The best order of 9 unequal ions in a linear harmonic trap

9 classical particles move on the x axis: 5 of kind A (charge q = 1, trap energy 0.5x²) and 4 of kind B (charge q = 3, trap energy 2x²). A pair at distance r adds qq′/r. Find the order in the ground state, and enclose its energy E₀.

Bounds, including the cost of other orders, are rounded outwards (lower ones down, upper ones up), and the closest rival's energy down and its slack up. Percentages come from the printed bounds.

Clusters first. Write each trap energy as kx²/2. The k total 21, so Lagrange's identity bounds the trap energy below by Σ_pairs kk′r²/42, and each pair can be minimized alone.
pair | number | energy | best r | minimum
AA | 10 | (1/42)r² + 1/r | 2.759 | 0.5437
AB | 20 | (2/21)r² + 3/r | 2.507 | 1.7952
BB | 6 | (8/21)r² + 9/r | 2.277 | 5.9277
So E₀ ≥ 76.90. The sum of a triple's three such pair energies has the minimum (certified as below) AAA 1.820 (×10), ABA 4.335 (×40), ABB 10.156 (×30), BBB 19.841 (×4). Each pair lies in 7 triples, and dividing the total by 7 gives E₀ ≥ 82.23. The 126 clusters of 4, divided by 21, give 86.99. The 126 clusters of 5, divided by 35, give 91.09.

In a fixed order each pair energy is convex in x′ − x, so it lies above its tangent at trial positions, a constant force qq′/r². The particles then decouple. With G the net force on one from the others, minimizing kx²/2 − Gx gives E ≥ E_trial − Σ (kx − G)²/(2k) for that whole order. Take AAABBBBAA at −3.63, −2.9, −2.27, −1.4, −0.36, 0.67, 1.74, 2.72, 3.49. For each later particle, a row gives the distance, the pair energy and the force on that particle.
A₁ | 0.73, 1.3699, 1.8765 | 1.36, 0.7353, 0.5407 | 2.23, 1.3453, 0.6033 | 3.27, 0.9174, 0.2806 | 4.3, 0.6977, 0.1622 | 5.37, 0.5587, 0.104 | 6.35, 0.1575, 0.0248 | 7.12, 0.1404, 0.0197
A₂ | 0.63, 1.5873, 2.5195 | 1.5, 2, 1.3333 | 2.54, 1.1811, 0.465 | 3.57, 0.8403, 0.2354 | 4.64, 0.6466, 0.1393 | 5.62, 0.1779, 0.0317 | 6.39, 0.1565, 0.0245
A₃ | 0.87, 3.4483, 3.9635 | 1.91, 1.5707, 0.8223 | 2.94, 1.0204, 0.3471 | 4.01, 0.7481, 0.1866 | 4.99, 0.2004, 0.0402 | 5.76, 0.1736, 0.0301
B₄ | 1.04, 8.6538, 8.321 | 2.07, 4.3478, 2.1004 | 3.14, 2.8662, 0.9128 | 4.12, 0.7282, 0.1767 | 4.89, 0.6135, 0.1255
B₅ | 1.03, 8.7379, 8.4834 | 2.1, 4.2857, 2.0408 | 3.08, 0.974, 0.3162 | 3.85, 0.7792, 0.2024
B₆ | 1.07, 8.4112, 7.8609 | 2.05, 1.4634, 0.7139 | 2.82, 1.0638, 0.3772
B₇ | 0.98, 3.0612, 3.1237 | 1.75, 1.7143, 0.9796
A₈ | 0.77, 1.2987, 1.6866
particle | G | kx | slack
A₁ | −3.6118 | −3.63 | 0.000166
A₂ | −2.8722 | −2.9 | 0.000386
A₃ | −2.3296 | −2.27 | 0.00178
B₄ | −5.7363 | −5.6 | 0.00232
B₅ | −1.1539 | −1.44 | 0.0102
B₆ | 2.3765 | 2.68 | 0.0115
B₇ | 7.1411 | 6.96 | 0.00410
A₈ | 2.7406 | 2.72 | 0.000212
A₉ | 3.4456 | 3.49 | 0.000986
The rows' pair energies sum to 5.9222 + 6.5897 + 7.1615 + 17.2095 + 14.7768 + 10.9384 + 4.7755 + 1.2987, and the trap adds 34.2914. The minimum for AAABBBBAA is therefore in [102.932, 102.964].

trial for AAABBBBAA | lower | upper | gap/E₀
equal spacing 0.9 from −3.8, matched to the equilibrium | 92 | 105 | 13%
equilibrium rounded to 0.1 | 100.8 | 103.2 | 2.3%
equilibrium rounded to 0.01 | 102.932 | 102.964 | 0.031%
equilibrium rounded to 0.001 | 102.961533 | 102.961612 | 7.7×10⁻⁵%
Measured from the final upper bound, the cluster bounds leave 25%, 20%, 16% and 12%.

The closest rival, AABABBBAA, taken at −3.54, −2.79, −1.83, −1.07, −0.32, 0.69, 1.76, 2.74, 3.5, has the unbalanced forces −0.037, 0.032, 0.095, −0.027, −0.087, −0.091, 0.111, −0.043, 0.007, so it can't go below its energy less its slack, 103.940 − 0.008 = 103.932. Certifying all 66 orders (up to reflection) at their equilibria, in interval arithmetic, took 0.2 s. The table has the lowest 14 and the highest two.
rank | order | spacings | E, at least
1 | AAABBBBAA | 0.73, 0.63, 0.87, 1.05, 1.02, 1.08, 0.98, 0.76 | 102.961605
2 | AABABBBAA | 0.76, 0.96, 0.76, 0.75, 1.01, 1.07, 0.98, 0.76 | 103.939
3 | AAAABBBBA | 0.71, 0.60, 0.56, 0.80, 1.02, 1.03, 1.12, 1.18 | 104.01
4 | AABBABBAA | 0.76, 0.97, 1.06, 0.72, 0.72, 1.06, 0.97, 0.76 | 104.23
5 | AAABBBABA | 0.73, 0.62, 0.87, 1.04, 1.01, 0.77, 0.78, 1.16 | 104.32
6 | AAABABBBA | 0.72, 0.62, 0.86, 0.73, 0.73, 1.01, 1.12, 1.18 | 104.68
7 | AAABBABBA | 0.73, 0.62, 0.87, 1.03, 0.72, 0.72, 1.10, 1.17 | 104.80
8 | AABABBABA | 0.75, 0.96, 0.75, 0.75, 1.00, 0.77, 0.78, 1.15 | 105.30
9 | AABBBAABA | 0.76, 0.97, 1.07, 1.00, 0.72, 0.49, 0.75, 1.14 | 105.45
10 | AABBABABA | 0.76, 0.97, 1.06, 0.72, 0.71, 0.76, 0.78, 1.15 | 105.61
11 | AABABABBA | 0.75, 0.96, 0.75, 0.74, 0.71, 0.72, 1.10, 1.17 | 105.80
12 | AABAABBBA | 0.75, 0.95, 0.72, 0.48, 0.71, 1.01, 1.11, 1.17 | 105.82
13 | AAAABBBAB | 0.71, 0.60, 0.55, 0.80, 1.02, 1.01, 0.80, 0.82 | 105.90
14 | AAAAABBBB | 0.70, 0.58, 0.53, 0.51, 0.75, 1.01, 1.04, 1.17 | 106.21
65 | BABAAAABB | 0.80, 0.77, 0.66, 0.43, 0.43, 0.44, 0.67, 1.12 | 113.22
66 | BBAAAAABB | 1.12, 0.67, 0.43, 0.42, 0.42, 0.43, 0.67, 1.12 | 114.19
The first equilibrium's energy is at most 102.961606. So 102.961605 ≤ E₀ ≤ 102.961606, and the ground state is AAABBBBAA. Any inequivalent order costs at least 0.97 more, about 0.94% of E₀.